Testing a local energy checked on a grid for a cosh-type well in four-dimensional hyperbolic space

(a) A particle in four-dimensional hyperbolic space of curvature −1 has H = −∇² + V with V = 2 cosh⁴r + (1/4) cosh²r + 4 sech²r (ħ²/2m = 1), where r is the distance from a fixed point. E₀ is its lowest energy. The ground state has no node, so work among radial states. Here ∇²ψ = ψ″ + 3ψ′ coth r, with weight sinh³r. Put y = sech²r ∈ (0, 1], so that y′ = −2y tanh r, tanh²r = 1 − y and V = 2/y² + 1/(4y) + 4y. Let C be the least value of Hξ/ξ at y = 1/4, 1/2 and 1, where ξ > 0 has −ξ′/ξ = (1/y + 2) tanh r. Prove or refute the claim E₀ ≥ C.
(b) As in (a), with V = 2 cosh⁴r + 2 cosh²r + 4 sech²r (which becomes 2/y² + 2/y + 4y) and −ξ′/ξ = (3/(2y) + 2) tanh r.

Bounds are rounded outwards (lower ones down, upper ones up). Gaps and percentages come from the rounded numbers as printed.

(a) The local energy is 2/y² + 1/(4y) + 4y + (5/y + 5 + 2y) − (1/y² + 3/y − 4y) = 1/y² + 9/(4y) + 5 + 10y, with the values
  y = 1/4: 16 + 9 + 5 + 5/2 = 65/2
  y = 1/2: 4 + 9/2 + 5 + 5 = 37/2
  y = 1: 1 + 9/4 + 5 + 10 = 73/4
so C = 73/4 = 18.25. But at y = 2/3 it is 9/4 + 27/8 + 5 + 20/3 = 415/24, which is lower, so Barta's inequality with ξ does not give C.

For real W(r), integrating ‖ψ′ + Wψ‖² by parts gives H = A†A + U, with A = d/dr + W and U = V + div W − W², where div W = W′ + 3W coth r. As A†A ≥ 0, E₀ ≥ inf U, and a number lies under U if the difference can be written with no negative term. With W = (a/y + b) tanh r, U = (2 − a²)/y² + (a² − 2ab + 5a + 1/4)/y + 2ab − b² − a + 3b + (b² + b + 4)y, and inf U is largest near a = 1.41 and b = 2.03. For W = (7/(5y) + 52/25) tanh r,
  div W = 7/y + 121/25 + 52y/25 and W² = 49/(25y²) + 483/(125y) − 936/625 − 2704y/625
  U = 1/(25y²) + 1693/(500y) + 3961/625 + 6504y/625
  y²(U − 458/25) = 1/25 + 1693y/500 − 7489y²/625 + 6504y³/625 = (6504/625)y(y − 7/12)² + (99/625)(y − 1/2)² + 1/2500 + y/300 ≥ 0
so E₀ ≥ 458/25 = 18.32. That exceeds C, so the claim is true here.

Upper bound. The mean energy of any trial state is at least E₀. The state ψ = (sech r)^a has ⟨yⁿ⁺¹⟩/⟨yⁿ⟩ = (2a + 2n − 3)/(2a + 2n + 1), and kinetic energy 4a²/(2a + 1). So ⟨H⟩ = 4a²/(2a + 1) + 2(2a − 1)(2a − 3)/((2a − 7)(2a − 5)) + (2a − 1)/(4(2a − 5)) + 4(2a − 3)/(2a + 1), which has a minimum near a = 5.67, and a = 6 gives E₀ ≤ 144/13 + 198/35 + 11/28 + 36/13 = 5173/260 < 19.897.

A more flexible state does better. Take ψ = (1 − 5y/6)φ with φ = sech⁷r, so that ψ′/φ = (15y/2 − 7) tanh r. Averaging over the normalized φ², ⟨yⁿ⁺¹⟩/⟨yⁿ⟩ = (2n + 11)/(2n + 15), so ⟨1/y²⟩ = 143/63, ⟨1/y⟩ = 13/9, ⟨y⟩ = 11/15, ⟨y²⟩ = 143/255 and ⟨y³⟩ = 143/323. Then
  norm = ⟨1 − 5y/3 + 25y²/36⟩ = 1 − 11/9 + 715/1836 = 307/1836
  kinetic = ⟨49 − 154y + 645y²/4 − 225y³/4⟩ = 49 − 1694/15 + 6149/68 − 32175/1292 = 7703/4845
  potential = ⟨2/y² − 37/(12y) + 35/36 + 601y/144 − 20y²/3 + 25y³/9⟩ = 286/63 − 481/108 + 35/36 + 6611/2160 − 572/153 + 3575/2907 = 154181/95760
and E₀ ≤ (7703/4845 + 154181/95760)/(307/1836) < 19.138.

So 18.320 ≤ E₀ ≤ 19.138, a gap of 6.5% of the zero-point energy (12.6). Numerically (uncertified) E₀ ≈ 18.8838. On the same scale the lower bound misses it by 4.5%, and the upper bounds 19.897 and 19.138 by 8.0% and 2.0%. C = 18.25 lies below the numerical E₀ by 5.0% of that scale.

(b) The local energy is 2/y² + 2/y + 4y + (15/(2y) + 9/2 + 2y) − (9/(4y²) + 15/(4y) − 2 − 4y) = −1/(4y²) + 23/(4y) + 13/2 + 10y, with the values
  y = 1/4: −4 + 23 + 13/2 + 5/2 = 28
  y = 1/2: −1 + 23/2 + 13/2 + 5 = 22
  y = 1: −1/4 + 23/4 + 13/2 + 10 = 22
so C = 22. But at y = 1/30 it is −225 + 345/2 + 13/2 + 1/3 = −137/3, which is lower, so Barta's inequality with ξ does not give C.

Take ψ = (1 − 5y/3 + 3y²/4)φ with φ = (sech r)^(17/2), so that ψ′/φ = (−17/2 + 35y/2 − 75y²/8) tanh r. Averaging over the normalized φ², ⟨yⁿ⁺¹⟩/⟨yⁿ⟩ = (n + 7)/(n + 9), so ⟨1/y²⟩ = 28/15, ⟨1/y⟩ = 4/3, ⟨y⟩ = 7/9, ⟨y²⟩ = 28/45, ⟨y³⟩ = 28/55, ⟨y⁴⟩ = 14/33 and ⟨y⁵⟩ = 14/39. Then
  norm = ⟨1 − 10y/3 + 77y²/18 − 5y³/2 + 9y⁴/16⟩ = 1 − 70/27 + 1078/405 − 14/11 + 21/88 = 1249/35640
  kinetic = ⟨289/4 − 1479y/4 + 6105y²/8 − 3175y³/4 + 26625y⁴/64 − 5625y⁵/64⟩ = 289/4 − 3451/12 + 2849/6 − 4445/11 + 62125/352 − 13125/416 = 801/2288
  potential = ⟨2/y² − 14/(3y) + 17/9 + 68y/9 − 413y²/24 + 1313y³/72 − 10y⁴ + 9y⁵/4⟩ = 56/15 − 56/9 + 17/9 + 476/81 − 2891/270 + 9191/990 − 140/33 + 21/26 = 9689/23166
and E₀ ≤ (801/2288 + 9689/23166)/(1249/35640) < 21.925. That is less than C, so the claim is false.

A valid lower bound. With W = (a/y + b) tanh r, U = (2 − a²)/y² + (a² − 2ab + 5a + 2)/y + 2ab − b² − a + 3b + (b² + b + 4)y, and inf U is largest near a = 1.41 and b = 2.35. For W = (7/(5y) + 12/5) tanh r,
  div W = 7/y + 29/5 + 12y/5 and W² = 49/(25y²) + 119/(25y) − 24/25 − 144y/25
  U = 1/(25y²) + 106/(25y) + 169/25 + 304y/25
  y²(U − 637/30) = 1/25 + 106y/25 − 2171y²/150 + 304y³/25 = (y − 3/5)²(31/375 + 304y/25) + (9/250)(y − 8/15)² ≥ 0
so E₀ ≥ 637/30 > 21.233.

So 21.233 ≤ E₀ ≤ 21.925, a gap of 5.0% of the zero-point energy (13.8). Numerically (uncertified) E₀ ≈ 21.8441. On the same scale the lower bound misses it by 4.4%, and the upper by 0.59%. C = 22 lies above the numerical E₀ by 1.1% of that scale.